A ladder of bounds on the lowest ¹Σ⁺, ³Σ⁺ and ³Π levels of two electrons on charges 5/4 and 3/4 at R = 1 bohr

Two electrons move in the continuum around fixed point charges: X(1) and X(2) are a distance R apart, where R = 1. In atomic units Ĥ = h₁ + h₂ + 1/r₁₂, with h = −∇²/2 − (5/4)/r_X(1) − (3/4)/r_X(2). Energies omit the Coulomb energy among the centres, (15/16)/1 = 0.9375. The point group is C∞v, of whose rotations about the z axis only multiples of 45° are used to sort the states. In each of the sectors ¹Σ⁺ (totally symmetric), ³Σ⁺ and ³Π (transforming like x), the levels are E₀ ≤ E₁ ≤ …, with each multiplet counted once. Enclose E₀.

Bounds are rounded outwards (lower ones and ρ down, upper ones up). Percentage gaps come from the printed numbers.

The simplest bound unites the centres. With the hydrogen-like g_A = −∇²/2 − 2/r_A, h = (5/8)g_X(1) + (3/8)g_X(2), so dropping the repulsion and filling each g's shells gives at least −4 for singlets (1s²) and −2.5 for triplets (1s 2s). The states of h below −0.104 are counted by the eigenvalues above 1 of its Birman–Schwinger kernel. Expanding that in 1300 Sturmians, with a bound on the rest, shows that eigenvalue number 31 is at most 0.899, so there are only 30: 10×σ + 6×π + 3×δ + φ. Gaussian orbitals |i⟩ approximate those, and 5×σ + 3×π + δ more allow for correlation. Bounds on their residuals prove h ≥ Σ eᵢ|i⟩⟨i| − 0.104(1 − P), where P projects on all 43. These are the main ones used below, with their radius about the centre of charge, their mean inverse distance from each kind of centre (which shows where they sit) and their e:

orbital | √⟨r²⟩ | ⟨1/r_X(1)⟩ | ⟨1/r_X(2)⟩ | e
1σ | 1.14 | 1.38 | 1.09 | −1.4886
2σ | 2.45 | 0.59 | 0.64 | −0.5587
1π | 2.89 | 0.46 | 0.45 | −0.4758
3σ | 3.76 | 0.41 | 0.37 | −0.4284
4σ | 6.3 | 0.24 | 0.26 | −0.2379
5σ | 5.5 | 0.23 | 0.23 | −0.2251
2π | 5.6 | 0.22 | 0.23 | −0.2235
3π | 6.9 | 0.21 | 0.21 | −0.2151
4π | 11 | 0.13 | 0.13 | −0.1256

¹Σ⁺ has 15·16/2 (σ⊗σ) + 9·10/2 (π⊗π) + 4·5/2 (δ⊗δ) + 1·2/2 (φ⊗φ) = 176 configurations. ³Σ⁺ has 15·14/2 (σ⊗σ) + 9·8/2 (π⊗π) + 4·3/2 (δ⊗δ) = 147 configurations. ³Π has 15·9 (σ⊗π) + 9·4 (π⊗δ) + 4·1 (δ⊗φ) = 175 configurations. Without repulsion a configuration has its bare energy, the sum of its e. A state with an electron outside P is only known to lie above −1.4886 − 0.104 = −1.5926, a ceiling on every bound from these orbitals. Bazley's projection restores part of the repulsion: by Cauchy–Schwarz, 1/r₁₂ is at least the operator that is (Q r₁₂ Q)⁻¹ on a set Q of configurations and 0 elsewhere, so that replacement lowers every level.

Alone in Q, a configuration is lifted by 1/⟨r₁₂⟩, which is less than its true ⟨1/r₁₂⟩, while the others stay at their bare energies. The lowest few are:

sector | configuration | bare | ⟨r₁₂⟩ | bare + 1/⟨r₁₂⟩ | ⟨1/r₁₂⟩
¹Σ⁺ | (1σ)² | −1.4886 − 1.4886 = −2.9772 | 1.449 | −2.29 | 0.921
¹Σ⁺ | 1σ 2σ | −1.4886 − 0.5587 = −2.0473 | 2.279 | −1.61 | 0.610
¹Σ⁺ | 1σ 3σ | −1.4886 − 0.4284 = −1.9170 | 3.612 | −1.64 | 0.388
¹Σ⁺ | 1σ 4σ | −1.4886 − 0.2379 = −1.7265 | 5.923 | −1.56 | 0.244
³Σ⁺ | 1σ 2σ | −1.4886 − 0.5587 = −2.0473 | 2.649 | −1.67 | 0.451
³Σ⁺ | 1σ 3σ | −1.4886 − 0.4284 = −1.9170 | 3.675 | −1.64 | 0.318
³Σ⁺ | 1σ 4σ | −1.4886 − 0.2379 = −1.7265 | 5.965 | −1.56 | 0.213
³Σ⁺ | 1σ 5σ | −1.4886 − 0.2251 = −1.7137 | 5.269 | −1.52 | 0.225
³Π | 1σ 1π | −1.4886 − 0.4758 = −1.9644 | 2.964 | −1.63 | 0.404
³Π | 1σ 2π | −1.4886 − 0.2235 = −1.7121 | 5.315 | −1.52 | 0.222
³Π | 1σ 3π | −1.4886 − 0.2151 = −1.7037 | 6.579 | −1.55 | 0.195
³Π | 1σ 4π | −1.4886 − 0.1256 = −1.6142 | 10.51 | −1.52 | 0.125

With Q made of all configurations of the lowest orbitals (20 s in all), each sector's first two levels are bounded as follows:

orbitals | size of Q in ¹Σ⁺ | E₀ ≥ | E₁ ≥ | size of Q in ³Σ⁺ | E₀ ≥ | E₁ ≥ | size of Q in ³Π | E₀ ≥ | E₁ ≥
1 | 1 | −2.2873 | −2.0473 | 0 | −2.0473 | −1.9170 | 0 | −1.9644 | −1.7121
2 | 3 | −2.2827 | −1.9170 | 1 | −1.9170 | −1.7265 | 0 | −1.9644 | −1.7121
4 | 4 | −2.2796 | −1.9170 | 1 | −1.9170 | −1.7265 | 2 | −1.7121 | −1.7037
5 | 7 | −2.2685 | −1.7265 | 3 | −1.7265 | −1.7137 | 3 | −1.7121 | −1.7037
7 | 16 | −2.2671 | −1.6888 | 10 | −1.6888 | −1.6717 | 5 | −1.7121 | −1.7037
13 | 22 | −2.2659 | −1.6888 | 13 | −1.6888 | −1.6711 | 18 | −1.6325 | −1.6142
17 | 52 | −2.2627 | −1.6336 | 39 | −1.6703 | −1.6458 | 30 | −1.6324 | −1.6142
30 | 83 | −2.2611 | −1.6334 | 63 | −1.6700 | −1.6454 | 81 | −1.6319 | ceiling
36 | 117 | −2.2466 | −1.6316 | 93 | −1.6668 | −1.6430 | 116 | −1.6297 | ceiling
43 | 176 | −2.1975 | −1.6240 | 147 | −1.6598 | −1.6397 | 175 | −1.6258 | ceiling

For a normalized ψ of K symmetrized correlated Gaussians, λ = ⟨Ĥ⟩ is an upper bound and r = (Ĥ − λ)ψ is the residual. If λ < ρ ≤ E₁, then (Ĥ − E₀)(Ĥ − ρ) ≥ 0, which gives Temple's E₀ ≥ λ − ‖r‖²/(ρ − λ). Even with half its kinetic energy, h is certified to stay above −2.4. So with T the electrons' kinetic energy and any s > 0, Ĥ + c ≥ (T + s)/2 for c = 4.8 + s/2. Dividing the product by Ĥ + c discounts the residual's short wavelengths, and gives the weighted bound E₀ ≥ λ − μ(ρ + c)/(ρ − λ) for a certified μ ≥ 2⟨r|(T + s)⁻¹|r⟩. Both norms are rounded up far enough to cover the rounding of λ.

¹Σ⁺ has ρ = −1.624, s = 1 and c = 5.3:

K | λ | ‖r‖² | μ | Temple's bound | weighted bound | seconds
4 | −2.148 | 1.08 | 0.0549 | −4.21 | −2.534 | 0.2
8 | −2.1657 | 0.746 | 0.0149 | −3.55 | −2.2669 | 0.4
16 | −2.1710 | 0.343 | 0.00261 | −2.799 | −2.1886 | 0.9
32 | −2.17197 | 0.171 | 0.000376 | −2.485 | −2.17450 | 2.0
64 | −2.172111 | 0.0554 | 3.01×10⁻⁵ | −2.274 | −2.172313 | 4.6
128 | −2.1721212 | 0.0207 | 2.25×10⁻⁶ | −2.2099 | −2.1721363 | 11
256 | −2.17212200 | 0.0132 | 2.72×10⁻⁷ | −2.1963 | −2.17212383 | 39

In the last row ρ − λ = 0.54812200, so the weighted bound subtracts 2.72×10⁻⁷·3.676/0.54812200 ≤ 0.00000183.

³Σ⁺ has ρ = −1.64, s = 1 and c = 5.3:

K | λ | ‖r‖² | μ | Temple's bound | weighted bound | seconds
4 | −1.633 | 0.667 | 0.0199 | no bound | no bound | 0.2
8 | −1.642 | 0.453 | 0.0110 | −228.2 | −21.772 | 0.4
16 | −1.6530 | 0.465 | 0.00881 | −37.5 | −4.1334 | 1.0
32 | −1.6568 | 0.244 | 0.00172 | −16.2 | −2.0316 | 2.2
64 | −1.6575 | 0.0950 | 0.000197 | −7.09 | −1.6988 | 5.0
128 | −1.65761 | 0.0402 | 2.00×10⁻⁵ | −3.95 | −1.66177 | 13
256 | −1.657625 | 0.0180 | 2.99×10⁻⁶ | −2.68 | −1.658246 | 42

In the last row ρ − λ = 0.017625, so the weighted bound subtracts 2.99×10⁻⁶·3.66/0.017625 ≤ 0.000621.

³Π has ρ = −1.593, s = 1 and c = 5.3 (its Gaussians also reach ³Φ, which Bazley's bound puts above −1.5926):

K | λ | ‖r‖² | μ | Temple's bound | weighted bound | seconds
4 | −1.600 | 0.640 | 0.0248 | −93.1 | −14.734 | 0.3
8 | −1.6187 | 0.421 | 0.00902 | −18.1 | −2.9198 | 0.5
16 | −1.6231 | 0.238 | 0.00196 | −9.54 | −1.8645 | 1.1
32 | −1.6239 | 0.108 | 0.000237 | −5.12 | −1.6524 | 2.3
64 | −1.62405 | 0.0504 | 3.85×10⁻⁵ | −3.25 | −1.62865 | 5.5
128 | −1.62406 | 0.0197 | 1.12×10⁻⁵ | −2.259 | −1.62540 | 15
256 | −1.624073 | 0.0174 | 2.97×10⁻⁶ | −2.185 | −1.624428 | 53

In the last row ρ − λ = 0.031073, so the weighted bound subtracts 2.97×10⁻⁶·3.707/0.031073 ≤ 0.000355.

Here are the lower bounds together. In brackets is each one's gap to the best upper bound, relative to the ionization energy (the ion's ground energy, from a separate trial function, less this level's upper bound: −1.488 + 2.172 = 0.684 for ¹Σ⁺, −1.488 + 1.657 = 0.169 for ³Σ⁺, −1.488 + 1.624 = 0.136 for ³Π).

method | ¹Σ⁺ | ³Σ⁺ | ³Π
united centres | −4 (267%) | −2.5 (498%) | −2.5 (644%)
bare | −2.9772 (118%) | −2.0473 (231%) | −1.9644 (250%)
Bazley, one configuration | −2.2873 (17%) | −1.9170 (153%) | −1.7121 (65%)
Bazley, 43 orbitals | −2.1975 (3.7%) | −1.6598 (1.3%) | −1.6258 (1.3%)
Temple | −2.1963 (3.5%) | −2.68 (605%) | −2.185 (412%)
weighted | −2.17212383 (0.00027%) | −1.658246 (0.37%) | −1.624428 (0.26%)
E₀ ∈ | [−2.17212383, −2.17212200] | [−1.658246, −1.657625] | [−1.624428, −1.624073]

³Σ⁺ − ¹Σ⁺ is in [0.51387600, 0.51449883], and the first row whose bound on ³Σ⁺ proves that order is "bare". ³Π − ¹Σ⁺ is in [0.54769400, 0.54805083], and the first row whose bound on ³Π proves that order is "bare". Adding 0.9375 for the centres puts ¹Σ⁺ below −1.234, at least 0.171 below separated centres with one 1s electron on a charge 5/4 and one 1s electron on a charge 3/4 (−25/32 − 9/32 = −1.0625). Adding 0.9375 for the centres puts ³Σ⁺ above −0.721, at least 0.341 above separated centres with one 1s electron on a charge 5/4 and one 1s electron on a charge 3/4. The lowest triplet is ³Σ⁺, as the same methods give ³Π ≥ −1.624428 and at least −1.5926 in every other sector. The last trial functions have these means, which are not bounds (Σ runs over the electrons, and equivalent centres are averaged):

state | kinetic energy | r₁₂ | 1/r₁₂ | Σ1/r_X(1) | Σ1/r_X(2)
¹Σ⁺ | 1.540 | 1.87 | 0.693 | 2.346 | 1.964
³Σ⁺ | 1.286 | 4.05 | 0.305 | 1.730 | 1.448
³Π | 1.185 | 4.70 | 0.262 | 1.642 | 1.358